A particle in a polyomino of 13 squares

· · · · A
B C D E F
G H I J K
L · M · ·

A to M are unit squares. Bound the lowest eigenvalue λ of the continuum −∇² in the lettered region, with ψ = 0 on its walls. How much does λ rise when one square is removed?

Bounds, including those on each rise, are rounded outwards (lower ones down, upper ones up). Gaps and rises come from the printed bounds.

Enlarging the region lowers λ, so the enclosing 5×4 box gives λ ≥ π²(1/25 + 1/16) ≥ 1.011. Rounding it into a disc of the same area 13 also lowers it (Faber–Krahn), so λ ≥ 2.4048²π/13 ≥ 1.397. Along a wall-to-wall chord of length ℓ, the kinetic energy is at least π²/ℓ² per unit probability. Summed over the axis-parallel chords through a point, 1/ℓ² is 1/25 + 1/9 = 34/225 in B, D, F, G, I and K; 1/25 + 1/4 = 29/100 in C, E, H and J; 1/9 + 1 = 10/9 in A, L and M. So λ ≥ 34π²/225 ≥ 1.491.

The inscribed 5×2 rectangle BCDEFGHIJK gives λ ≤ 29π²/100 ≤ 2.863. A better trial state mixes the normalized ground states of four rectangles, each extended by zero: u₁ on BCDEFGHIJK (5×2, level 2.863), u₂ on AFK (1×3, level 10.97), u₃ on BGL (1×3, level 10.97) and u₄ on DIM (1×3, level 10.97). Where they overlap, (∫uᵢuⱼ, ∫∇uᵢ·∇uⱼ) is (0.141, 0.211) for u₁u₂ and u₁u₃; (0.457, 0.682) for u₁u₄. These are rounded to the safe side, and ψ = 50u₁ + u₂ + u₃ + 4u₄ has ∫ψ² ≥ 2729 and ∫|∇ψ|² ≤ 7669.96, so λ ≤ 2.811.

Hersch's method gives each shared edge its own number p, and adds p∫ψ² over that edge to the energy on one side and −p∫ψ² on the other, which changes nothing in total. Each square then separates into intervals with these Robin coefficients at their ends (∞ at walls), and λ is at least the lowest square's level. The table gives each interval's two coefficients and its ground state, with rounded constants and coordinates measured within the square, and adds up the exact levels, each rounded down.

square | x ends: ground state | y ends: ground state | level ≥
A | (∞, ∞): sin(πx) | (−2.73, ∞): sinh(2.71(1−y)) | 9.869 − 7.321 = 2.548
B | (∞, −0.93): sin(0.455x) | (−0.05, ∞): sin(1.54(1−y)) | 0.207 + 2.366 = 2.573
C | (0.93, −0.2): cos(0.660x − 0.95) | (−0.17, ∞): sin(1.45(1−y)) | 0.434 + 2.115 = 2.549
D | (0.2, 0.21): cos(0.630x − 0.31) | (−0.15, ∞): sin(1.47(1−y)) | 0.396 + 2.158 = 2.554
E | (−0.21, 0.62): cos(0.496x + 0.40) | (−0.08, ∞): sin(1.52(1−y)) | 0.245 + 2.304 = 2.549
F | (−0.62, ∞): sin(1.03(1−x)) | (0.1, 2.73): sin(1.23(1−y) + 0.42) | 1.057 + 1.510 = 2.567
G | (∞, −0.59): sin(1.06x) | (2.73, 0.05): sin(1.20y + 0.41) | 1.133 + 1.436 = 2.569
H | (0.59, −0.53): sinh(0.498x + 1.2) | (∞, 0.17): sin(1.67y) | −0.248 + 2.795 = 2.547
I | (0.53, 0.52): cos(0.982x − 0.49) | (2.73, 0.15): sin(1.26y + 0.43) | 0.964 + 1.581 = 2.545
J | (−0.52, 0.9): sinh(0.280(1−x) + 0.32) | (∞, 0.08): sin(1.62y) | −0.079 + 2.624 = 2.545
K | (−0.9, ∞): sin(0.542(1−x)) | (∞, −0.1): sin(1.50y) | 0.294 + 2.263 = 2.557
L | (∞, ∞): sin(πx) | (∞, −2.73): sinh(2.71y) | 9.869 − 7.321 = 2.548
M | (∞, ∞): sin(πx) | (∞, −2.73): sinh(2.71y) | 9.869 − 7.321 = 2.548

Hence λ ≥ 2.545, set by I and J. Subdividing tightens this. Each row below uses the optimal p on its grid for the lower bound, and Rayleigh–Ritz with piecewise biquadratic functions for the upper one. Graded parts grow as 1:3:5:… from both ends.

parts per side | numbers p | functions | lower | upper | gap/upper | time
1 | 16 | 33 | 2.550 | 2.695 | 5.4% | 5 ms
2 equal | 84 | 169 | 2.583 | 2.668 | 3.2% | 10 ms
4 equal | 376 | 753 | 2.619 | 2.660 | 1.5% | 30 ms
8 equal | 1584 | 3169 | 2.638 | 2.657 | 0.72% | 90 ms
8 graded | 1584 | 3169 | 2.6467 | 2.6552 | 0.32% | 90 ms
16 graded | 6496 | 12993 | 2.6524 | 2.6549 | 0.094% | 0.6 s

The certificate's 2.545 closes 91% of the gap between the chords' 1.491 and the upper bound 2.6549.

Removing a square can only raise λ. The same method encloses the new level, here for seven of the squares, favouring the well-occupied ones, beside the (uncertified) probability that each held before. Rises are measured from [2.6524, 2.6549].

removed | probability | lower | upper | rise
B | 2.1% | 2.830 | 2.836 | 6.5% to 7.0%
C | 11% | 3.298 | 3.305 | 24% to 25%
D | 18% | 4.423 | 4.435 | 66% to 68%
F, which cuts off A | 2.5% | 2.831 | 2.837 | 6.6% to 7.0%
H | 13% | 3.342 | 3.348 | 25% to 27%
I, which cuts off M | 24% | 4.467 | 4.476 | 68% to 69%
J | 12% | 3.341 | 3.347 | 25% to 27%